An off-centre donor in a flat parabolic wire and a perpendicular magnetic field

The confinement has ω_x = 0.25, and B = 1 lies along z. In effective atomic units and without spin, H = ½(p + A)² + 0.03125(x − 0.5)² − 1/r, with A = (0, x). Enclose E, the second level, in the 2D continuum.

Bounds, including intermediate ones, are rounded outwards (lower ones down, upper ones up). Gaps and percentages come from the printed numbers.

Expanded, H = H₀ − 1/r with H₀ = ½p² + 0.53125x² − 0.03125x + x p_y + 0.0078125. Its normal modes have Ω⁴ − 1.0625Ω² = 0, or Ω = 0 and 1.0308. So its spectrum starts at E₀ ≈ 0.5154.

Giving 0.027p² to the attraction puts its level n = 3/2 at −(2/9)/0.054. Then H₀ − 0.027p² has Ω⁴ − 1.00513Ω² = 0, or Ω = 0 and 1.0026; and a classical minimum of −27/328, so it's at least 0.4189. Together, E ≥ −3.6964.

To prove E ≥ ε, show that H − ε has at most one negative eigenvalue. For a share t of the kinetic energy, write H − ε = [t(p² + λ²)/2 − 1/r] + W. The bracket is diagonal in the Sturmians, which are Coulomb functions with the common exponent λ and ⟨1/r⟩ = 1. Its entries are tλn − 1, with n = radial nodes + |m| + ½, so only the first few are negative. If W ≥ 0, then W ≥ WP(PWP)⁻¹PW for any projector P (Aronszajn), and with P on a few Sturmians that leaves a finite matrix.

Now P takes all Sturmians with n ≤ N. The upper bound is Rayleigh–Ritz's in the same shells, with its own λ, and both are checked in interval arithmetic.
N | functions | λ | t | lower | upper | gap/binding | seconds, given λ
3/2 | 4 | 9 | 0.05 | −1.7 | 0.13 | 2.7 | 0.02
5/2 | 9 | 8 | 0.044 | −0.93 | 0.03 | 1.4 | 0.02
9/2 | 25 | 6 | 0.044 | −0.33 | −0.116 | 0.32 | 0.02
13/2 | 49 | 5 | 0.0517 | −0.200 | −0.149 | 0.076 | 0.04
19/2 | 100 | 5 | 0.05 | −0.172 | −0.1588 | 0.020 | 0.04
27/2 | 196 | 4 | 0.054 | −0.16062 | −0.159827 | 0.0012 | 0.2
39/2 | 400 | 4 | 0.054 | −0.1598732 | −0.15986777 | 8.0e-6 | 0.4
51/2 | 676 | 5 | 0.049 | −0.159868125 | −0.159868081 | 6.5e-8 | 1
With E₀ ≈ 0.5153882032, the binding energy obeys 0.675256284 ≤ E₀ − E ≤ 0.675256329, and relative gaps use its lower end. The earlier lower bound falls short of the best upper one by 524% (shared kinetic energy).

Keeping only the lowest angular momenta, at N = 27/2 and the same λ, with t searched afresh:
max abs(m) | its weight in ψ at N = 51/2 (uncertified) | lower | upper
0 | 0.0011 | none found | 0.980
1 | 0.8841 | none found | −0.038
2 | 0.0064 | none found | −0.039
3 | 0.0948 | none found | −0.139
4 | 0.0014 | −0.30 | −0.140

The best Ritz function's moments (uncertified) are ⟨1/r⟩ ≈ 0.808, ⟨x²⟩ ≈ 1.21, ⟨y²⟩ ≈ 1.50, ⟨x⟩ ≈ 0.177 and ⟨L_z⟩ ≈ −0.872.

Other levels, bounded the same way:
sector | level | lower | upper | level − E ≥ | ≤
all states | 1 | −1.94209 | −1.94206 | −1.78223 | −1.78219

Varying the offset, which leaves E₀ the same:
offset | binding at least | at most
0.05 | 0.68025 | 0.68027
0.3 | 0.67848 | 0.67850
0.5 | 0.67525 | 0.67526
0.65 | 0.67177 | 0.67178